Raising a lower bound with dressed operators: 6 electrons in 5 orbitals of thioacetaldehyde with its C1–C2 bond stretched to 2.40 Å

Thioacetaldehyde (C₂H₄S, SMILES CC=S, with its heavy atoms numbered from the left), with its C1–C2 bond stretched from 1.48 to 2.40 Å. Its heavy atoms lie in the xy plane. Bond lengths in Å: C2–S 1.61. We keep 6 electrons in 5 localized RHF/def2-SVP orbitals, and freeze the other 26. Filled in the mean field: 1 = σ(C1–C2), 2 = πz(C2–S), 3 = p(S). Empty: 4 = πz*(C2–S), 5 = σ*(C1–C2).

Let a_p and b_p remove an up and a down electron from orbital p, and E_pq = a_p†a_q + b_p†b_q. Then H = Σ h_pq E_pq + ½ Σ (pq|rs) (E_pq E_rs − δ_qr E_ps) is defined by these rounded integrals, with h_pq = h_qp and (pq|rs) = (qp|rs) = (rs|pq). Any others are set to zero. That can drop small repulsion integrals. With that and the rounding, this H is only a model of the active space. Energies are in millihartree.
h11 = −1913, h22 = −2084, h33 = −1977, h44 = −1897, h55 = −1593, h13 = 134, h15 = 281, h24 = −43, h35 = 28
(11|11) = 475, (11|22) = 280, (11|33) = 228, (11|44) = 345, (11|55) = 451, (22|22) = 410, (22|33) = 367, (22|44) = 402, (22|55) = 271, (33|33) = 451, (33|44) = 332, (33|55) = 233, (44|44) = 462, (44|55) = 329, (55|55) = 476
(12|12) = 9, (13|13) = 10, (14|14) = 22, (15|15) = 150, (23|23) = 17, (24|24) = 117, (25|25) = 6, (34|34) = 10, (35|35) = 27, (45|45) = 15
(11|13) = −2, (11|15) = −38, (11|24) = 89, (11|35) = 49, (22|13) = −25, (22|15) = −78, (22|24) = −7, (22|35) = −21, (33|13) = −19, (33|15) = −44, (33|24) = −63, (33|35) = −53, (44|13) = −28, (44|15) = −116, (44|24) = 65, (44|35) = −2, (55|13) = 6, (55|15) = 8, (55|24) = 76, (55|35) = 53
(12|14) = 13, (12|23) = −3, (12|25) = −6, (12|45) = −11, (13|15) = 33, (13|24) = −8, (13|35) = 4, (14|23) = −2, (14|25) = −9, (14|34) = −2, (14|45) = −17, (15|24) = −45, (15|35) = 14, (23|25) = −2, (23|34) = −11, (23|45) = 5, (24|35) = 35, (25|34) = 4, (25|45) = 8

E₀ is the lowest energy of this finite-basis H for 6 electrons with total spin 0. ⟨H⟩ is linear in the moments γ_pq = ⟨E_pq⟩ and Γ(pq|rs) = ⟨E_pq E_rs⟩ − δ_qr γ_ps, the spin-free one- and two-electron reduced density matrices (RDMs). As H is real, we can take the state to be real, with γ_pq = γ_qp and Γ(pq|rs) = Γ(rs|pq) = Γ(qp|sr). Minimizing ⟨H⟩ over all values of the moments that meet a chosen set of necessary conditions is a semidefinite program, and gives a lower bound (the variational 2-RDM method, or bootstrap).

Our operators are the excitations E_pq, the triplet excitations M_pq = √6 b_p†a_q, the singlet pairs S_pq = b_q a_p + b_p a_q, the triplet pairs T_pq = √6 a_q a_p, the hole pairs S† and T†, and c_p = √2 a_p and c†. The square roots only clear fractions. Averaging a state over all directions of its spin leaves γ and Γ unchanged, so we always do so, for trial states too. Then γ and Γ determine the averages of our operators' products, through ⟨a_p†a_q⟩ = γ_pq/2, ⟨a_p†b_r†b_s a_q⟩ = [2Γ(pq|rs) + Γ(ps|rq)]/6 and ⟨a_p†a_r†a_s a_q⟩ = [Γ(pq|rs) − Γ(ps|rq)]/6, and the same with a and b exchanged.

The N-representability conditions that we impose are:
- Sum rules, two for the number of electrons and one for the total spin: Σ γ_pp = 6, Σ_r Γ(pq|rr) = 5γ_pq and Σ_r Γ(pr|rq) = −γ_pq.
- The square O†O has ⟨O†O⟩ ≥ 0 for every real combination O of the operators in a chosen basis, so that their moment matrix ⟨A†B⟩ is positive semidefinite. It has a block for each type of operator, and the constant 1 counts as type E. Complete blocks give the P (S, T), Q (S†, T†) and G (E, M) conditions.

For a cubic operator O, the three-body terms cancel in the anticommutator {O†, O} = O†O + OO†, which we take as its square. So ⟨{O†, O}⟩ ≥ 0 is one more condition on the same moments (Erdahl). Cubic operators in the basis get blocks of their own, with entries ⟨{A†, B}⟩. The blocks Ec and Ma hold the products E_pq c_r (spin 1/2) and M_pq a_r (spin 3/2), and if complete they give the T2 condition. Sc and Ta hold S_pq c_r (spin 1/2) and T_pq a_r (spin 3/2), and give T1. Not all are independent, as S_pq c_r + S_qr c_p + S_rp c_q = 0.

This H is small enough to diagonalize, so we do that first. To make a trial state, we take the main kets of the exact lowest state, and optimize and round their amplitudes. This trial state, which we don't normalize, gives an upper bound. In its kets, pq creates the singlet pair a_p†b_q† + a_q†b_p†, and pp creates a_p†b_p†.
ψ = 500|11 22 33⟩ − 121|22 33 55⟩ − 103|11 33 44⟩ + 30|13 22 55⟩ + 29|33 44 55⟩ + 23|11 24 33⟩ − 21|11 24 35⟩ − 21|12 33 45⟩ − 17|11 22 55⟩ + 14|15 22 33⟩ − 11|22 33 44⟩ + 9|11 35 44⟩ − 8|15 33 44⟩ − 8|24 33 55⟩ + 6|11 22 35⟩ + 6|11 24 55⟩ + 6|15 24 33⟩ − 5|11 22 44⟩ − 4|13 22 44⟩ − 3|13 24 55⟩ − 3|22 35 44⟩ − 2|13 44 55⟩ + 2|14 23 55⟩
Its energy is U ≈ −7259.838, and its correlation energy, counted from its first ket, is 76. The orbitals hold 1.87, 1.90, 1.98, 0.10 and 0.14 electrons, each rounded separately. By the gap we mean U minus the lower bound, and by a gain or loss a rise or fall of the lower bound. We also use E₀ to judge our progress and decide when to stop.

We start with every linear and quadratic operator in the basis. The bound is then −7263.55.

The solver's cost grows with the size of the moment matrix, so here we add dressed operators: fixed combinations of up to 5 terms, each of which takes only one row. To find candidates, we take the matrix that each cubic block would have if it were complete, as 1 − θ times its value at the minimizer plus θ times its value in ψ. We search it for small submatrices with a negative eigenvalue, and round the lowest eigenvectors of the most promising. There are three ways to use each: imposing only its own square, adding it to the basis as one operator, so that it can mix with the others in its block, and adding each of its terms separately. Each way includes the one before. At each step we try each candidate as one operator, and keep the one that gains most. Afterwards we compare the three ways for the winner and a random sample of the others. Choices are made before rounding, and ties or very near ties are broken arbitrarily. Gains, losses and computed bounds follow from the rounded gaps, so a very small gain or loss shows as zero. Moments, matrix entries, weights and other diagnostics are each rounded from unrounded values, so they can disagree in the last digits, or show as zero when small. Numbers are computed in floating point unless they are called proved. Proved bounds are rounded outwards, and the windows between them come from the printed numbers, as do percentages. By the minimizer we mean the optimal moments, taken near their analytic centre if they aren't unique.

The dual solution is a certificate: it writes ⟨H⟩ as the bound plus nonnegative terms, such as weighted squares. A term's slack is its value in ψ, so the slacks add up to the gap and show where the bound, or ψ, falls short. In a tight certificate, an operator's square can therefore have a large weight only if the operator nearly annihilates ψ. A certificate's split into squares isn't unique, so squares that we quote in different places can come from different splits. If a square averages to −v at the minimizer, forcing it up to zero should raise the bound by about kv²/2, where k is its stiffness. A new operator often gains more than that, since it allows other squares too. One extra solve gives the stiffness of every square: 1/k = gᵀ(∇²Φ)⁻¹g, where g is the gradient of that average with respect to the independent moments, and Φ = −μ Σ log det is the interior-point solver's barrier, summed over the blocks and scalar inequalities, at the central path's point with μ = gap/200.

Step 1. The gap is 3.71. We try 13 candidates, and show 5.
Terms with most slack, taking at most one from each block: the square of E24 − 0.94 E15 + 0.42 E11 − 1.23 + … with weight 107 has 0.6; the square of T24† − 0.22 T15† + 0.05 T35† + 0.03 T13† with weight 52 has 0.40.
The off-diagonal moments that lower the minimizer's energy most, relative to ψ, are Γ(15|44) = 0.020 (0.011 in ψ; coefficient −232 in ⟨H⟩, counting every term with this moment), Γ(15|24) = 0.141 (0.118 in ψ; coefficient −90 in ⟨H⟩) and Γ(24|24) = −0.401 (−0.388 in ψ; coefficient 117 in ⟨H⟩).
The minimizer has γ44 = 0.119 (0.103 in ψ) and Γ(12|45) = 0.098 (0.068 in ψ; coefficient −22 in ⟨H⟩). For A = S14c5, B = S45c1 and C = S55c2,
⟨{A†, A}⟩ = 4 − 2γ11 − 2γ44 − 2γ55 + 2Γ(11|44) + Γ(11|55) + 2Γ(14|41) + Γ(44|55) = −0.009
⟨{A†, B}⟩ = −2 + γ11 + γ44 + γ55 − Γ(11|44) − Γ(14|41) + Γ(15|51) − Γ(44|55) − Γ(45|54) = 0.000, ⟨{B†, B}⟩ = 4 − 2γ11 − 2γ44 − 2γ55 + Γ(11|44) + Γ(11|55) + 2Γ(44|55) + 2Γ(45|54) = 0.04
⟨{A†, C}⟩ = −2Γ(12|45) − 2Γ(15|42) = −0.10, ⟨{B†, C}⟩ = 2Γ(12|45) = 0.20, ⟨{C†, C}⟩ = 8 − 4γ22 − 8γ55 + 4Γ(22|55) + 4Γ(55|55) = 0.80
So O = A − 0.8B + 0.3C has ⟨{O†, O}⟩ = −0.067, against 0.029 in ψ.
θ | O | ⟨{O†, O}⟩ | in ψ | k | kv²/2 | gain from its square | as one operator | as separate terms
0.7 | E25c1 − 0.2 E45c1 + 0.1 E45c5 − 0.03 E43c1 | −0.020 | 0.0032 | 1100 | 0.22 | 0.19 | 0.19 | 0.19
0 | E54c2 − 0.7 E14c2 − 0.4 E12c2 | −0.045 | 0.022 | 480 | 0.49 | 0.36 | 0.36 | 0.36
0 | S14c5 − 0.8 S45c1 + 0.3 S55c2 | −0.067 | 0.029 | 160 | 0.36 | 0.29 | 0.29 | 0.34
0.7 | S14c5 − 0.9 S45c1 + 0.3 S55c2 + 0.1 S14c3 − 0.1 S23c1 | −0.10 | 0.010 | 120 | 0.60 | 0.56 | 0.56 | 0.58
0.7 | S14c5 − 0.9 S45c1 + 0.3 S55c2 − 0.1 S23c1 | −0.10 | 0.013 | 120 | 0.60 | 0.54 | 0.54 | 0.56
We keep S14c5 − 0.9 S45c1 + 0.3 S55c2 + 0.1 S14c3 − 0.1 S23c1. Since S45c1 takes an electron from the nearly empty πz*(C2–S), and its adjoint puts an electron into the nearly full σ(C1–C2), both nearly annihilate ψ, and its square averages to only 0.042 there.

Step 2. The gap is 3.15. We try 15 candidates, and show 6.
The minimizer has γ44 = 0.117 (0.103 in ψ) and Γ(14|14) = −0.10 (−0.04 in ψ; coefficient 22 in ⟨H⟩). For A = S44c2, B = S22c4, C = S45c1 and D = S11c2,
⟨{A†, A}⟩ = 8 − 4γ22 − 8γ44 + 4Γ(22|44) + 4Γ(44|44) = 0.004
⟨{A†, B}⟩ = 4γ24 − 4Γ(22|24) − 4Γ(24|44) = 0.013, ⟨{B†, B}⟩ = 8 − 8γ22 − 4γ44 + 4Γ(22|22) + 4Γ(22|44) = 0.01
⟨{A†, C}⟩ = 2Γ(12|54) = 0.006, ⟨{B†, C}⟩ = −2Γ(12|52) = 0.00, ⟨{C†, C}⟩ = 4 − 2γ11 − 2γ44 − 2γ55 + Γ(11|44) + Γ(11|55) + 2Γ(44|55) + 2Γ(45|54) = 0.06
⟨{A†, D}⟩ = 4Γ(14|14) = −0.40, ⟨{B†, D}⟩ = −4Γ(12|14) = −0.01, ⟨{C†, D}⟩ = −2Γ(14|25) − 2Γ(15|24) = −0.45, ⟨{D†, D}⟩ = 8 − 8γ11 − 4γ22 + 4Γ(11|11) + 4Γ(11|22) = 7.10
So O = A − 0.3B + 0.3C + 0.1D has ⟨{O†, O}⟩ = −0.029, against 0.034 in ψ.
θ | O | ⟨{O†, O}⟩ | in ψ | k | kv²/2 | gain from its square | as one operator | as separate terms
0 | M52a4 + 0.1 M42a5 | −0.011 | 0.0049 | 530 | 0.03 | 0.03 | 0.03 | 0.03
0.7 | M52a4 + 0.1 M42a5 − 0.03 M24a5 | −0.016 | 0.0031 | 580 | 0.07 | 0.06 | 0.06 | 0.08
0 | M41a5 + 0.3 M43a5 + 0.2 M21a3 + 0.1 M51a4 | −0.017 | 0.0055 | 1600 | 0.23 | 0.27 | 0.27 | 0.33
0 | S44c2 − 0.3 S22c4 + 0.3 S45c1 + 0.1 S11c2 | −0.029 | 0.034 | 290 | 0.12 | 0.11 | 0.24 | 0.42
0.7 | S44c2 − 0.4 S22c4 − 0.2 S15c2 + 0.04 S11c2 | −0.028 | 0.0031 | 1400 | 0.55 | 0.48 | 0.61 | 0.65
0.7 | S44c2 + 0.03 S11c2 + 0.01 S33c2 | −0.016 | 0.0019 | 960 | 0.12 | 0.15 | 0.32 | 0.35
We keep S44c2 − 0.4 S22c4 − 0.2 S15c2 + 0.04 S11c2. To see why S44c2 and S11c2 go together, note that S44c2|22 33 44⟩ = S11c2|11 22 33⟩. These kets have amplitudes −11 and 500 in ψ, so they cancel in S44c2 + 0.022 S11c2. Its square averages to 0.0021 in ψ, against 0.0055 for S44c2 alone.

Step 3. The gap is 2.539. We try 12 candidates, and show 5.
Slack in each block or other part of the certificate, leaving out any that rounds to zero: E 1.21, M 0.21, S 0.11, S† 0.37, T† 0.45, Sc 0.19.
Off the diagonal, the energy is lowered most by Γ(15|44) = 0.021 (0.011 in ψ; coefficient −232 in ⟨H⟩), Γ(15|24) = 0.143 (0.118 in ψ; coefficient −90 in ⟨H⟩) and Γ(24|42) = −0.001 (0.009 in ψ; coefficient 117 in ⟨H⟩).
The minimizer has γ44 = 0.119 (0.103 in ψ) and Γ(12|45) = 0.095 (0.068 in ψ; coefficient −22 in ⟨H⟩). For A = S45c2, B = S14c2, C = S25c4 and D = S44c1,
⟨{A†, A}⟩ = 4 − 2γ22 − 2γ44 − 2γ55 + Γ(22|44) + Γ(22|55) + 2Γ(44|55) + 2Γ(45|54) = 0.065
⟨{A†, B}⟩ = −2γ15 + 2Γ(14|45) + Γ(15|22) + 2Γ(15|44) = 0.039, ⟨{B†, B}⟩ = 4 − 2γ11 − 2γ22 − 2γ44 + Γ(11|22) + 2Γ(11|44) + 2Γ(14|41) + Γ(22|44) = 0.019
⟨{A†, C}⟩ = −2 + γ22 + γ44 + γ55 − Γ(22|55) + Γ(24|42) − Γ(25|52) − Γ(44|55) − Γ(45|54) = −0.006, ⟨{B†, C}⟩ = γ15 − Γ(12|25) − Γ(14|45) − Γ(15|22) − Γ(15|44) = −0.009, ⟨{C†, C}⟩ = 4 − 2γ22 − 2γ44 − 2γ55 + Γ(22|44) + 2Γ(22|55) + 2Γ(25|52) + Γ(44|55) = 0.013
⟨{A†, D}⟩ = 2Γ(12|45) = 0.189, ⟨{B†, D}⟩ = 2γ24 + 2Γ(12|41) − 2Γ(24|44) = 0.037, ⟨{C†, D}⟩ = −2Γ(12|45) − 2Γ(15|42) = −0.088, ⟨{D†, D}⟩ = 8 − 4γ11 − 8γ44 + 4Γ(11|44) + 4Γ(44|44) = 0.77
So O = A − 0.9B − 0.8C − 0.3D has ⟨{O†, O}⟩ = −0.051, against 0.016 in ψ.
θ | O | ⟨{O†, O}⟩ | in ψ | k | kv²/2 | gain from its square | as one operator | as separate terms
0 | E25c1 − 0.2 E45c1 + 0.1 E45c5 − 0.04 E43c1 | −0.013 | 0.0031 | 850 | 0.072 | 0.070 | 0.070 | 0.075
0 | E54c2 − 0.9 E14c2 − 0.9 E52c4 − 0.6 E12c2 | −0.044 | 0.024 | 73 | 0.071 | 0.060 | 0.060 | 0.064
0 | S25c1 + 0.8 S44c2 − 0.6 S15c2 − 0.5 S45c1 − 0.4 S34c1 | −0.028 | 0.037 | 50 | 0.020 | 0.010 | 0.025 | 0.044
0 | S14c5 − 0.4 S15c2 − 0.3 S15c4 + 0.05 S12c3 | −0.0088 | 0.0045 | 170 | 0.007 | 0.005 | 0.014 | 0.065
0 | S45c2 − 0.9 S14c2 − 0.8 S25c4 − 0.3 S44c1 | −0.051 | 0.016 | 51 | 0.066 | 0.042 | 0.042 | 0.045
We keep E25c1 − 0.2 E45c1 + 0.1 E45c5 − 0.04 E43c1. Note that E25c1|11 24 35⟩ = −E43c1|11 22 33⟩. These kets have amplitudes −21 and 500 in ψ, so they cancel in E25c1 − 0.042 E43c1. Its square averages to 0.0093 in ψ, against 0.015 for E25c1 alone.

Step 4. The gap is 2.469. We try 11 candidates, and show 5.
Terms with most slack: the square of E24 − 0.91 E15 + 0.43 E11 − 1.19 + … with weight 114 has 0.5; the square of T24† − 0.46 T15† − 0.03 T13† + … with weight 33 has 0.25; the square of S12† − 0.57 S34† + 0.24 S25† − 0.21 S23† + … with weight 26 has 0.19.
The minimizer has Γ(15|44) = 0.022 (0.011 in ψ; coefficient −232 in ⟨H⟩) and Γ(44|55) = 0.044 (0.031 in ψ). For A = M52a4, B = M12a4 and C = M41a4,
⟨{A†, A}⟩ = 3γ55 + Γ(22|44) − 2Γ(22|55) − Γ(24|42) − Γ(25|52) − 2Γ(44|55) − Γ(45|54) = 0.012
⟨{A†, B}⟩ = 3γ15 − Γ(12|25) − Γ(14|45) − 2Γ(15|22) − 2Γ(15|44) = −0.013, ⟨{B†, B}⟩ = 3γ11 − 2Γ(11|22) − 2Γ(11|44) − Γ(12|21) − Γ(14|41) + Γ(22|44) − Γ(24|42) = 0.009
⟨{A†, C}⟩ = −2Γ(12|54) − Γ(14|52) = −0.025, ⟨{B†, C}⟩ = −3Γ(12|14) = −0.008, ⟨{C†, C}⟩ = 3γ44 − Γ(11|44) − 2Γ(14|41) − 3Γ(44|44) = 0.07
So O = A + 0.9B + 0.4C has ⟨{O†, O}⟩ = −0.019, against 0.0078 in ψ.
θ | O | ⟨{O†, O}⟩ | in ψ | k | kv²/2 | gain from its square | as one operator | as separate terms
0 | M12a4 + 0.8 M52a4 − 0.7 M44a5 + 0.6 M41a4 | −0.036 | 0.019 | 100 | 0.065 | 0.048 | 0.048 | 0.086
0 | M52a4 + 0.9 M12a4 + 0.4 M41a4 | −0.019 | 0.0078 | 460 | 0.083 | 0.067 | 0.067 | 0.079
0 | S45c2 − 0.9 S14c2 − 0.2 S44c1 | −0.022 | 0.020 | 130 | 0.031 | 0.027 | 0.027 | 0.028
0.7 | S44c2 + 0.7 S15c4 + 0.26 S35c4 − 0.08 S11c4 + 0.02 S33c2 | −0.011 | 0.0033 | 140 | 0.008 | 0.008 | 0.030 | 0.162
0 | S45c1 + 0.5 S25c1 − 0.3 S55c2 + 0.2 S11c4 − 0.05 S13c2 | −0.017 | 0.016 | 210 | 0.030 | 0.025 | 0.083 | 0.127
We keep S45c1 + 0.5 S25c1 − 0.3 S55c2 + 0.2 S11c4 − 0.05 S13c2. Since S25c1 takes an electron from the nearly empty σ*(C1–C2), and its adjoint puts an electron into the nearly full πz(C2–S), both nearly annihilate ψ, and its square averages to only 0.029 there.

Step 5. The gap is 2.386. We try 10 candidates, and show 5.
θ | O | ⟨{O†, O}⟩ | in ψ | k | kv²/2 | gain from its square | as one operator | as separate terms
0 | M52a4 + 0.4 M12a4 + 0.4 M41a4 + 0.2 M32a4 − 0.03 M24a5 | −0.018 | 0.0052 | 730 | 0.12 | 0.125 | 0.125 | 0.157
0.7 | M52a4 + 0.6 M12a4 + 0.3 M41a4 − 0.2 M22a3 − 0.03 M24a5 | −0.020 | 0.0024 | 620 | 0.12 | 0.137 | 0.137 | 0.156
0 | M31a5 + 0.8 M11a5 − 0.5 M51a5 + 0.3 M13a5 + 0.2 M21a4 | −0.023 | 0.016 | 330 | 0.087 | 0.090 | 0.090 | 0.097
0 | S55c1 − 0.8 S55c3 + 0.4 S35c1 − 0.24 S11c3 + 0.1 S33c1 | −0.037 | 0.019 | 150 | 0.10 | 0.107 | 0.107 | 0.130
0 | S15c2 + 0.9 S22c4 − 0.7 S44c2 + 0.2 S35c2 + 0.2 S55c2 | −0.021 | 0.014 | 230 | 0.051 | 0.033 | 0.045 | 0.076
We keep M52a4 + 0.6 M12a4 + 0.3 M41a4 − 0.2 M22a3 − 0.03 M24a5.

Step 6. The gap is 2.249. We try 12 candidates, and show 6.
The minimizer has Γ(14|43) = 0.010 (0.002 in ψ; coefficient −4 in ⟨H⟩) and Γ(14|41) = −0.103 (−0.093 in ψ; coefficient 22 in ⟨H⟩). For A = E14c2, B = E34c2 and C = E41c2,
⟨{A†, A}⟩ = 2γ11 − Γ(11|22) + 2Γ(14|41) + Γ(22|44) = 0.017
⟨{A†, B}⟩ = 2γ13 − Γ(13|22) + 2Γ(14|43) = 0.0258, ⟨{B†, B}⟩ = 2γ33 − Γ(22|33) + Γ(22|44) + 2Γ(34|43) = 0.028
⟨{A†, C}⟩ = 2Γ(14|14) = −0.15, ⟨{B†, C}⟩ = 2Γ(14|34) = −0.03, ⟨{C†, C}⟩ = 2γ44 + Γ(11|22) + 2Γ(14|41) − Γ(22|44) = 3.53
So O = A − 0.7B + 0.04C has ⟨{O†, O}⟩ = −0.010, against 0.012 in ψ.
θ | O | ⟨{O†, O}⟩ | in ψ | k | kv²/2 | gain from its square | as one operator | as separate terms
0 | E14c2 − 0.6 E34c2 − 0.3 E54c2 + 0.04 E41c2 | −0.014 | 0.0063 | 440 | 0.043 | 0.041 | 0.041 | 0.054
0 | E14c2 − 0.7 E34c2 + 0.04 E41c2 | −0.010 | 0.012 | 770 | 0.039 | 0.042 | 0.042 | 0.043
0 | M41a5 + 0.4 M54a5 + 0.3 M43a5 + 0.2 M21a3 − 0.06 M14a5 | −0.013 | 0.011 | 830 | 0.070 | 0.067 | 0.067 | 0.135
0 | M41a5 + 0.3 M43a5 + 0.2 M11a4 + 0.2 M21a3 − 0.05 M14a5 | −0.0084 | 0.0071 | 1900 | 0.067 | 0.087 | 0.087 | 0.133
0 | M41a5 + 0.3 M43a5 + 0.25 M21a3 − 0.05 M14a5 | −0.0064 | 0.0077 | 1300 | 0.027 | 0.032 | 0.032 | 0.052
0 | S14c5 − 0.5 S34c5 − 0.3 S15c2 | −0.0076 | 0.0079 | 730 | 0.021 | 0.028 | 0.030 | 0.043
We keep M41a5 + 0.3 M43a5 + 0.2 M11a4 + 0.2 M21a3 − 0.05 M14a5.

Step 7. The gap is 2.162. We try 9 candidates, and show 6.
The minimizer has Γ(22|44) = 0.036 (0.022 in ψ) and Γ(12|45) = 0.083 (0.068 in ψ; coefficient −22 in ⟨H⟩). For A = M22a4, B = M42a4, C = M12a5 and D = M51a4,
⟨{A†, A}⟩ = 3γ22 − 3Γ(22|22) − Γ(22|44) − 2Γ(24|42) = 0.0189
⟨{A†, B}⟩ = 3γ24 − 3Γ(22|24) − 3Γ(24|44) = 0.0070, ⟨{B†, B}⟩ = 3γ44 − Γ(22|44) − 2Γ(24|42) − 3Γ(44|44) = 0.024
⟨{A†, C}⟩ = −2Γ(12|45) − Γ(15|42) = −0.116, ⟨{B†, C}⟩ = −2Γ(14|45) − Γ(15|44) = −0.023, ⟨{C†, C}⟩ = 3γ11 − 2Γ(11|22) − 2Γ(11|55) − Γ(12|21) − Γ(15|51) + Γ(22|55) − Γ(25|52) = 0.59
⟨{A†, D}⟩ = −2Γ(12|25) − Γ(15|22) = 0.012, ⟨{B†, D}⟩ = −2Γ(12|45) − Γ(15|42) = −0.116, ⟨{C†, D}⟩ = 0, ⟨{D†, D}⟩ = 3γ55 + Γ(11|44) − 2Γ(11|55) − Γ(14|41) − Γ(15|51) − 2Γ(44|55) − Γ(45|54) = 0.59
So O = A − 0.7B + 0.2C − 0.15D has ⟨{O†, O}⟩ = −0.010, against 0.0029 in ψ.
θ | O | ⟨{O†, O}⟩ | in ψ | k | kv²/2 | gain from its square | as one operator | as separate terms
0 | E14c2 − 0.7 E34c2 + 0.2 E32c4 − 0.2 E54c2 + 0.03 E41c2 | −0.013 | 0.0052 | 520 | 0.044 | 0.044 | 0.044 | 0.047
0 | M22a4 + 0.2 M12a5 | −0.0038 | 0.0020 | 1200 | 0.009 | 0.010 | 0.068 | 0.091
0.7 | M12a4 + 0.6 M52a4 − 0.2 M44a5 + 0.06 M42a5 + 0.02 M41a2 | −0.0047 | 0.0013 | 790 | 0.009 | 0.010 | 0.015 | 0.030
0 | M22a4 − 0.7 M42a4 + 0.2 M12a5 − 0.15 M51a4 | −0.010 | 0.0029 | 830 | 0.042 | 0.050 | 0.085 | 0.150
0.7 | S44c2 − 0.8 S22c4 − 0.6 S15c2 − 0.15 S35c2 + 0.04 S11c2 | −0.016 | 0.0052 | 220 | 0.028 | 0.018 | 0.029 | 0.045
0 | S15c2 − 0.9 S44c2 + 0.8 S22c4 + 0.3 S35c2 + 0.2 S55c2 | −0.026 | 0.017 | 95 | 0.032 | 0.018 | 0.035 | 0.055
We keep M22a4 − 0.7 M42a4 + 0.2 M12a5 − 0.15 M51a4.

Step 8. The gap is 2.077. We try 9 candidates, and show 5.
The minimizer has Γ(14|41) = −0.103 (−0.093 in ψ; coefficient 22 in ⟨H⟩) and Γ(14|43) = 0.007 (0.002 in ψ; coefficient −4 in ⟨H⟩). For A = E14c2, B = E34c2, C = E54c2 and D = E41c2,
⟨{A†, A}⟩ = 2γ11 − Γ(11|22) + 2Γ(14|41) + Γ(22|44) = 0.0152
⟨{A†, B}⟩ = 2γ13 − Γ(13|22) + 2Γ(14|43) = 0.0201, ⟨{B†, B}⟩ = 2γ33 − Γ(22|33) + Γ(22|44) + 2Γ(34|43) = 0.026
⟨{A†, C}⟩ = 2γ15 + 2Γ(14|45) − Γ(15|22) = 0.020, ⟨{B†, C}⟩ = 2γ35 − Γ(22|35) + 2Γ(34|45) = 0.000, ⟨{C†, C}⟩ = 2γ55 + Γ(22|44) − Γ(22|55) + 2Γ(45|54) = 0.051
⟨{A†, D}⟩ = 2Γ(14|14) = −0.10, ⟨{B†, D}⟩ = 2Γ(14|34) = 0.04, ⟨{C†, D}⟩ = 2Γ(14|54) = 0.01, ⟨{D†, D}⟩ = 2γ44 + Γ(11|22) + 2Γ(14|41) − Γ(22|44) = 3.53
So O = A − 0.6B − 0.3C + 0.04D has ⟨{O†, O}⟩ = −0.011, against 0.0063 in ψ.
θ | O | ⟨{O†, O}⟩ | in ψ | k | kv²/2 | gain from its square | as one operator | as separate terms
0 | E14c2 − 0.6 E34c2 − 0.3 E54c2 + 0.04 E41c2 | −0.011 | 0.0063 | 570 | 0.034 | 0.035 | 0.035 | 0.038
0 | E14c2 − 0.6 E34c2 − 0.4 E54c2 | −0.0076 | 0.0085 | 400 | 0.012 | 0.011 | 0.011 | 0.014
0 | M41a5 + 0.5 M54a5 + 0.3 M43a5 + 0.2 M21a3 − 0.04 M14a5 | −0.0089 | 0.0086 | 520 | 0.021 | 0.015 | 0.038 | 0.074
0 | M31a5 + 0.9 M11a5 − 0.5 M51a5 + 0.2 M21a4 − 0.1 M51a3 | −0.0080 | 0.017 | 330 | 0.011 | 0.016 | 0.043 | 0.064
0 | S44c2 − 0.9 S15c2 − 0.3 S35c2 − 0.1 S11c4 + 0.06 S11c2 | −0.019 | 0.011 | 76 | 0.014 | 0.010 | 0.015 | 0.046
We keep M31a5 + 0.9 M11a5 − 0.5 M51a5 + 0.2 M21a4 − 0.1 M51a3. Note that M11a5|13 22 55⟩ = M51a3|11 22 33⟩. These kets have amplitudes 30 and 500 in ψ, so they cancel in M11a5 − 0.06 M51a3. Its square averages to 0.021 in ψ, against 0.039 for M11a5 alone.

Step 9. The gap is 2.034. We try 10 candidates, and show 5.
The minimizer has γ55 = 0.147 (0.143 in ψ) and γ13 = −0.0272 (−0.0241 in ψ; coefficient 268 in ⟨H⟩). For A = S55c1, B = S55c3, C = S11c3 and D = S33c1,
⟨{A†, A}⟩ = 8 − 4γ11 − 8γ55 + 4Γ(11|55) + 4Γ(55|55) = 0.039
⟨{A†, B}⟩ = −4γ13 + 4Γ(13|55) = −0.108, ⟨{B†, B}⟩ = 8 − 4γ33 − 8γ55 + 4Γ(33|55) + 4Γ(55|55) = 0.477
⟨{A†, C}⟩ = −4Γ(15|35) = 0.420, ⟨{B†, C}⟩ = 4Γ(15|15) = −1.824, ⟨{C†, C}⟩ = 8 − 8γ11 − 4γ33 + 4Γ(11|11) + 4Γ(11|33) = 7.36
⟨{A†, D}⟩ = 4Γ(35|35) = −0.32, ⟨{B†, D}⟩ = −4Γ(15|35) = 0.42, ⟨{C†, D}⟩ = 4γ13 − 4Γ(11|13) − 4Γ(13|33) = −0.01, ⟨{D†, D}⟩ = 8 − 4γ11 − 8γ33 + 4Γ(11|33) + 4Γ(33|33) = 7.36
So O = A − B − 0.3C + 0.1D has ⟨{O†, O}⟩ = −0.026, against 0.024 in ψ.
θ | O | ⟨{O†, O}⟩ | in ψ | k | kv²/2 | gain from its square | as one operator | as separate terms
0 | E25c1 − 0.3 E25c3 − 0.2 E45c1 − 0.04 E43c1 − 0.02 E41c1 | −0.0032 | 0.0063 | 5600 | 0.029 | 0.038 | 0.039 | 0.042
0 | M41a5 + 0.5 M54a5 + 0.3 M43a5 + 0.2 M21a3 − 0.03 M14a5 | −0.011 | 0.0085 | 410 | 0.025 | 0.020 | 0.060 | 0.091
0 | M21a5 − 0.7 M23a5 | −0.0073 | 0.018 | 320 | 0.009 | 0.010 | 0.043 | 0.050
0 | S55c1 − S55c3 − 0.3 S11c3 + 0.1 S33c1 | −0.026 | 0.024 | 69 | 0.023 | 0.023 | 0.023 | 0.023
0 | S44c2 − 0.7 S15c2 − 0.2 S35c2 + 0.04 S11c2 | −0.0087 | 0.011 | 120 | 0.005 | 0.004 | 0.025 | 0.059
We keep M41a5 + 0.5 M54a5 + 0.3 M43a5 + 0.2 M21a3 − 0.03 M14a5.

Step 10. The gap is 1.974. We try 9 candidates, and show 5.
The minimizer has γ44 = 0.113 (0.103 in ψ) and Γ(14|41) = −0.102 (−0.093 in ψ; coefficient 22 in ⟨H⟩). For A = S14c5, B = S34c5, C = S15c2 and D = S45c3,
⟨{A†, A}⟩ = 4 − 2γ11 − 2γ44 − 2γ55 + 2Γ(11|44) + Γ(11|55) + 2Γ(14|41) + Γ(44|55) = 0.0111
⟨{A†, B}⟩ = −2γ13 + 2Γ(13|44) + Γ(13|55) + 2Γ(14|43) = 0.0203, ⟨{B†, B}⟩ = 4 − 2γ33 − 2γ44 − 2γ55 + 2Γ(33|44) + Γ(33|55) + 2Γ(34|43) + Γ(44|55) = 0.032
⟨{A†, C}⟩ = γ24 − Γ(11|24) − Γ(12|41) + Γ(25|54) = 0.0165, ⟨{B†, C}⟩ = −Γ(13|24) − Γ(14|23) = 0.005, ⟨{C†, C}⟩ = 4 − 2γ11 − 2γ22 − 2γ55 + Γ(11|22) + 2Γ(11|55) + 2Γ(15|51) + Γ(22|55) = 0.053
⟨{A†, D}⟩ = γ13 − Γ(13|44) − Γ(14|43) + Γ(15|53) = −0.017, ⟨{B†, D}⟩ = −2 + γ33 + γ44 + γ55 − Γ(33|44) − Γ(34|43) + Γ(35|53) − Γ(44|55) − Γ(45|54) = −0.017, ⟨{C†, D}⟩ = Γ(14|23) = 0.003, ⟨{D†, D}⟩ = 4 − 2γ33 − 2γ44 − 2γ55 + Γ(33|44) + Γ(33|55) + 2Γ(44|55) + 2Γ(45|54) = 0.06
So O = A − 0.4B − 0.3C + 0.2D has ⟨{O†, O}⟩ = −0.0060, against 0.0064 in ψ.
θ | O | ⟨{O†, O}⟩ | in ψ | k | kv²/2 | gain from its square | as one operator | as separate terms
0 | E14c2 − 0.8 E34c2 − 0.3 E54c2 | −0.0079 | 0.010 | 390 | 0.012 | 0.012 | 0.012 | 0.012
0 | M44a5 + 0.9 M13a5 + 0.9 M31a5 + 0.2 M51a3 − 0.05 M24a5 | −0.020 | 0.0077 | 220 | 0.044 | 0.058 | 0.059 | 0.105
0.7 | M12a4 + 0.38 M52a4 + 0.12 M21a2 + 0.03 M41a2 + 0.02 M42a5 | −0.0023 | 0.00090 | 870 | 0.002 | 0.002 | 0.009 | 0.044
0 | S15c4 + 0.3 S15c2 + 0.2 S55c2 − 0.1 S11c4 + 0.06 S13c2 | −0.0065 | 0.0031 | 2700 | 0.057 | 0.095 | 0.105 | 0.160
0 | S14c5 − 0.4 S34c5 − 0.3 S15c2 + 0.2 S45c3 | −0.0060 | 0.0064 | 1000 | 0.018 | 0.026 | 0.032 | 0.055
We keep S15c4 + 0.3 S15c2 + 0.2 S55c2 − 0.1 S11c4 + 0.06 S13c2.

Step 11. The gap is 1.869. We try 11 candidates, and show 4.
θ | O | ⟨{O†, O}⟩ | in ψ | k | kv²/2 | gain from its square | as one operator | as separate terms
0 | M12a4 + 0.7 M52a4 + 0.04 M42a5 + 0.03 M41a2 | −0.0028 | 0.0020 | 1200 | 0.005 | 0.006 | 0.010 | 0.016
0 | M42a4 + 0.5 M11a2 − 0.5 M31a2 + 0.1 M51a4 | −0.0054 | 0.0074 | 1000 | 0.015 | 0.021 | 0.024 | 0.078
0 | S25c4 + 0.4 S14c2 − 0.4 S23c4 + 0.1 S44c3 + 0.05 S22c5 | −0.0071 | 0.0069 | 730 | 0.018 | 0.024 | 0.024 | 0.028
0.7 | S25c4 − 0.7 S45c2 + 0.2 S14c2 + 0.2 S44c1 | −0.0059 | 0.0012 | 440 | 0.008 | 0.008 | 0.008 | 0.009
We keep S25c4 + 0.4 S14c2 − 0.4 S23c4 + 0.1 S44c3 + 0.05 S22c5.

Step 12. The gap is 1.845. We try 9 candidates, and show 4.
Slack by part: E 0.70, M 0.10, S 0.13, S† 0.27, T† 0.19, Ec 0.04, Ma 0.22, Sc 0.20.
θ | O | ⟨{O†, O}⟩ | in ψ | k | kv²/2 | gain from its square | as one operator | as separate terms
0.7 | M22a4 − 0.74 M11a2 + 0.23 M12a5 + 0.2 M12a3 − 0.09 M31a4 | −0.0074 | 0.0029 | 560 | 0.015 | 0.018 | 0.037 | 0.087
0 | S55c3 + 0.24 S11c3 − 0.2 S35c1 + 0.1 S11c5 − 0.05 S33c1 | −0.0069 | 0.0050 | 320 | 0.008 | 0.009 | 0.035 | 0.037
0 | S14c5 − 0.6 S34c5 + 0.2 S12c5 | −0.0032 | 0.0091 | 1600 | 0.008 | 0.015 | 0.054 | 0.086
0 | S14c5 − 0.5 S34c5 − 0.2 S15c4 − 0.1 S23c5 + 0.05 S11c4 | −0.0042 | 0.0092 | 1100 | 0.010 | 0.015 | 0.055 | 0.098
We keep S14c5 − 0.5 S34c5 − 0.2 S15c4 − 0.1 S23c5 + 0.05 S11c4.

Step 13. The gap is 1.790. We try 10 candidates, and show 4.
θ | O | ⟨{O†, O}⟩ | in ψ | k | kv²/2 | gain from its square | as one operator | as separate terms
0 | E14c2 − 0.9 E34c2 + 0.4 E32c4 − 0.3 E54c2 + 0.03 E41c2 | −0.0080 | 0.0052 | 300 | 0.010 | 0.016 | 0.016 | 0.017
0 | M13a5 + 0.3 M32a4 + 0.25 M51a3 + 0.2 M44a5 − 0.04 M42a3 | −0.0051 | 0.0038 | 670 | 0.009 | 0.009 | 0.011 | 0.059
0 | M22a4 + 0.17 M12a5 | −0.0018 | 0.0015 | 2100 | 0.003 | 0.004 | 0.014 | 0.043
0 | S55c3 − 0.4 S55c1 + 0.27 S11c3 − 0.2 S35c1 − 0.07 S33c1 | −0.0075 | 0.0084 | 280 | 0.008 | 0.006 | 0.025 | 0.028
We keep S55c3 − 0.4 S55c1 + 0.27 S11c3 − 0.2 S35c1 − 0.07 S33c1. Note that S55c3|22 33 55⟩ = S11c3|11 22 33⟩. These kets have amplitudes −121 and 500 in ψ, so they cancel in S55c3 + 0.24 S11c3. Its square averages to 0.030 in ψ, against 0.47 for S55c3 alone.

Step 14. The gap is 1.765. We try 13 candidates, and show 5.
Terms with most slack: the square of E24 + 0.53 E11 − 0.49 E15 − 1.43 + … with weight 141 has 0.45; the square of S12† − 0.44 S23† − 0.24 S34† + 0.14 S14† + … with weight 31 has 0.16; the square of M41a5 − 0.51 M22a4 + 0.35 M42a4 + 0.3 M43a5 + … with weight 24 has 0.14.
θ | O | ⟨{O†, O}⟩ | in ψ | k | kv²/2 | gain from its square | as one operator | as separate terms
0.7 | M12a4 + 0.2 M52a4 + 0.1 M21a2 + 0.03 M41a2 + 0.01 M42a3 | −0.0037 | 0.00051 | 3100 | 0.021 | 0.023 | 0.026 | 0.053
0.7 | M12a4 + 0.1 M21a2 + 0.03 M41a2 | −0.0025 | 0.00050 | 3100 | 0.010 | 0.011 | 0.023 | 0.047
0 | M41a5 − 0.5 M42a4 + 0.3 M21a3 + 0.3 M43a5 + 0.2 M31a2 | −0.0033 | 0.0058 | 1900 | 0.010 | 0.012 | 0.045 | 0.084
0 | M12a4 + 0.03 M41a2 | −0.0015 | 0.0011 | 2800 | 0.003 | 0.003 | 0.012 | 0.013
0.7 | S25c4 − 0.6 S45c2 + 0.17 S44c1 + 0.03 S44c3 − 0.01 S22c1 | −0.0052 | 0.00054 | 1300 | 0.018 | 0.024 | 0.036 | 0.047
We keep M41a5 − 0.5 M42a4 + 0.3 M21a3 + 0.3 M43a5 + 0.2 M31a2.

With 14 dressed operators, the bound is −7261.558 and the gap is 1.720. We stop here to keep the program small. The operators' squares alone would leave a gap of 2.081, and their separate terms (50 operators) would leave 1.462.
For comparison, a greedy search with up to 14 plain operators, which also adds many operators at once and prunes them, picks these, with the gap after each: M12a5, M21a5, M22a4 and M41a3 → 3.03; M51a2 → 2.728; M54a5 → 2.562; M21a3 and M43a5 → 2.222; M14a5 and M41a5 → 2.075; M11a4 → 2.004; M23a5 → 1.944; M52a3 → 1.892; M32a5 → 1.836.

Completing every cubic block would leave a gap of 0.138.

The sum-of-squares certificate for the conditions that we chose, rounded to rational numbers and verified in exact arithmetic, proves E₀ ≥ −7261.558. These are some of its main squares:
weight | operator | slack
143 | E24 + 0.56 E11 + 0.51 E55 − 1.55 + … | 0.45
83 | E15 + 0.42 E55 + 0.32 E11 − 0.59 + … | 0.13
54 | S11† + 0.25 S55† + 0.24 S35† + 0.2 S15† + … | 0.06
47 | S22† − 0.43 S24† + 0.19 S44† + 0.04 S35† + … | 0.02
27 | S55 + 0.47 S15 + 0.23 S11 + 0.19 S44 + … | 0.10
4.1 | M35 + 0.97 M15 − 0.79 M24 + 0.58 M31 + … | 0.03
The sum E11 + E55 counts the electrons in σ(C1–C2) and σ*(C1–C2) together, and that number fluctuates much less than its parts: its variance is 0.020 in ψ, against 0.22 for E11 alone.

With the trial state, we have proved −7261.558 ≤ E₀ ≤ −7259.837, a window of 1.721, or 2.3% of ψ's correlation energy. Our earlier diagonalization gave E₀ ≈ −7259.895, so the lower bound is off by 1.663 and the upper by 0.058.